First hole band in a continuum model of alternately twisted trilayer MoS₂ at 3°, with a 2 meV bias

Take a moiré period of 6.0 nm and a mass of 0.55 mₑ, rounded so that a wave p = (h, j), in reciprocal vectors 60° apart, costs 101|p|² = 101(h² + hj + j²) meV. Summing over g = (1, 0), (−1, 1), (0, −1), and with illustrative couplings, one valley's holes see −22 Σ cos(g·r + 50°) + 1 in layer 1, −44 Σ cos(g·r − 50°) in layer 2 and −22 Σ cos(g·r + 50°) − 1 in layer 3. Tunnelling out of layer 2 multiplies by −13 Σ exp(iq·r), over q = (−1/3, −1/3), (2/3, −1/3), (−1/3, 2/3). Bloch vector k has p = k + G + K in layers 1 and 3 and k + G − K in layer 2, with K = (1/3, 1/3). G is any reciprocal vector. With bands E₁(k) ≤ E₂(k) ≤ …, bound the first one's width W and the gap Δ = min E₂ − max E₁, and test whether the band is topological.

Bounds not marked as approximate are rounded outwards (lower ones down, upper ones up), scaled squared distances up and margins down. Percentages and bounds on W and Δ come from the printed numbers.

The potential is at least −84.9 and the tunnelling at most 55.2 in norm, so H ≥ 101|p|² − 140.1. Using that on the waves beyond a cutoff, in the Schur complement, gives a lower matrix to set against Ritz's. At Γ and ±K, combine each wave with its turns by 120°, which takes (1, 0) to (−1, 1), and by 240°, weighted by 1, ωᵐ and ω²ᵐ, with ω = exp(2πi/3). H conserves this rotation index m, and the waves with |p|² ≤ 1/3 give these small matrices:

k | m | layer: diagonal entry | size of coupling | lowest level ≤ | with more waves
Γ | 0 | 1: 101/3 + 1 − 22 cos 50° ≈ 20.53; 2: 101/3 − 44 cos 50° ≈ 5.38; 3: 101/3 − 1 − 22 cos 50° ≈ 18.53 | 26, 26 | −24.99 | [−38.29, −38.28]
Γ | 1 | 1: 101/3 + 1 − 22 cos 170° ≈ 56.33; 2: 101/3 − 44 cos 170° ≈ 77.00; 3: 101/3 − 1 − 22 cos 170° ≈ 54.33 | 13, 13 | 44.76 | [20.45, 20.46]
Γ | 2 | 1: 101/3 + 1 − 22 cos 290° ≈ 27.14; 2: 101/3 − 44 cos 290° ≈ 18.62; 3: 101/3 − 1 − 22 cos 290° ≈ 25.14 | 13, 13 | 3.60 | [−0.64, −0.63]
K | 0 | 1: 101/3 + 1 − 22 cos 50° ≈ 20.53; 2: 0; 3: 101/3 − 1 − 22 cos 50° ≈ 18.53 | 13√3, 13√3 | −23.55 | [−45.44, −45.43]
K | 1 | 1: 101/3 + 1 − 22 cos 290° ≈ 27.142; 3: 101/3 − 1 − 22 cos 290° ≈ 25.142 | 0 | 25.15 | [15.68, 15.69]
K | 2 | 1: 101/3 + 1 − 22 cos 170° ≈ 56.332; 3: 101/3 − 1 − 22 cos 170° ≈ 54.332 | 0 | 54.34 | [29.00, 29.01]
−K | 0 | 1: 1; 2: 101/3 − 44 cos 50° ≈ 5.38; 3: −1 | 13√3, 13√3 | −29.28 | [−43.65, −43.64]
−K | 1 | 2: 101/3 − 44 cos 290° ≈ 18.62 | – | 18.62 | [6.04, 6.05]
−K | 2 | 2: 101/3 − 44 cos 170° ≈ 77.00 | – | 77.00 | [32.96, 32.97]

In the whole zone |k| ≤ 1/√3, and one lower matrix serves for all levels below 17 if the omitted waves lie higher:

waves | omitted waves at least | upper − lower for E₁ and E₂ at the corners
36 | 101(√(13/3) − 1/√3)² − 140.1 ≈ 88 | up to about 4.0
63 | 101(√(19/3) − 1/√3)² − 140.1 ≈ 240 | up to about 0.11
108 | 101(√(31/3) − 1/√3)² − 140.1 ≈ 562 | up to about 0.0012

The rotations and a mirror with complex conjugation leave 1/6 of the zone, a triangle with corners Γ = (0, 0), K′ = (2/3, −1/3) and K = (1/3, 1/3) (K′ is equivalent to −K). Cut it into cells, and let μ ≤ E₁ be the lower matrix's least eigenvalue. For any point c, μ − 101|k − c|² is concave in k, so its least value at the corners bounds the whole cell. With rounded entries, four triangles give E₁ ≥ −50.11:

corners | μ there | c | 101 × squared distance to c | least difference
Γ, (1/3, −1/6), (1/6, 1/6) | −38.29, −41.70, −42.44 | (0.23, 0.01) | 5.59, 2.39, 1.89 | −44.33
(1/6, 1/6), (1/3, −1/6), K | −42.44, −41.70, −45.44 | (0.33, 0.12) | 2.15, 8.21, 4.67 | −50.11
(1/3, −1/6), (1/2, 0), K | −41.70, −43.90, −45.44 | (0.33, 0.12) | 8.21, 2.32, 4.67 | −50.11
(1/3, −1/6), K′, (1/2, 0) | −41.70, −43.65, −43.90 | (0.54, −0.16) | 4.46, 2.44, 2.11 | −46.16

From above, freeze each cell's lowest state at its centre. Its energy is convex in k, so the corners prove E₁ ≤ −33.73:

corners | frozen state's energy there
Γ, (1/3, −1/6), (1/6, 1/6) | −34.33, −38.25, −38.79
(1/6, 1/6), (1/3, −1/6), K | −41.61, −33.73, −40.56
(1/3, −1/6), (1/2, 0), K | −34.78, −43.23, −39.54
(1/3, −1/6), K′, (1/2, 0) | −39.56, −41.09, −40.82

E₂ is bounded from below like E₁, after adding to the lower matrix a large multiple of the projector on the centre's lowest state, which has rank one. Conversely, E₁ ≤ −45.4343 at K, E₁ ≥ −38.2899 at Γ and E₂ ≤ −5.9195 at −K, so Δ ≤ 32.3704 and W ≥ 7.1444. The slack is the distance to that, as a share of it. Now bisect the worst cell repeatedly, each half keeping its parent's bound if that is better. Here the corner values and distances aren't rounded.

triangles, at most | min E₁ ≥ | max E₁ ≤ | min E₂ ≥ | W ≤ | slack | time
4 | −50.02 | −33.73 | −5.97 | 16.29 | 128% | 0.3 s
16 | −45.50 | −38.21 | −5.92 | 7.29 | 2.0% | 1.4 s
64 | −45.4347 | −38.2898 | −5.9196 | 7.1449 | 0.0070% | 3.5 s

So 7.1444 ≤ W ≤ 7.1449 and 32.3702 ≤ Δ ≤ 32.3704 meV. The band is isolated, with Δ/W ≥ 4.5, and has m = 0, 0 and 0 at Γ, K and −K. Up to sign, their sum is the Chern number modulo 3, so that is a multiple of 3, perhaps zero.

As the bias (half of which is added to layer 1, and half taken from the last layer) varies from its 2 meV, these are the lowest state's m and the least margin by which it lies below the next:

bias | Γ | K | −K
0 | 0, by 37 | 0, by 61 | 0, by 37
5 | 0, by 37 | 0, by 60 | 0, by 37
15 | 0, by 37 | 0, by 57 | 0, by 38
40 | 0, by 34 | 0, by 48 | 0, by 40
80 | 0, by 28 | 0, by 35 | 0, by 48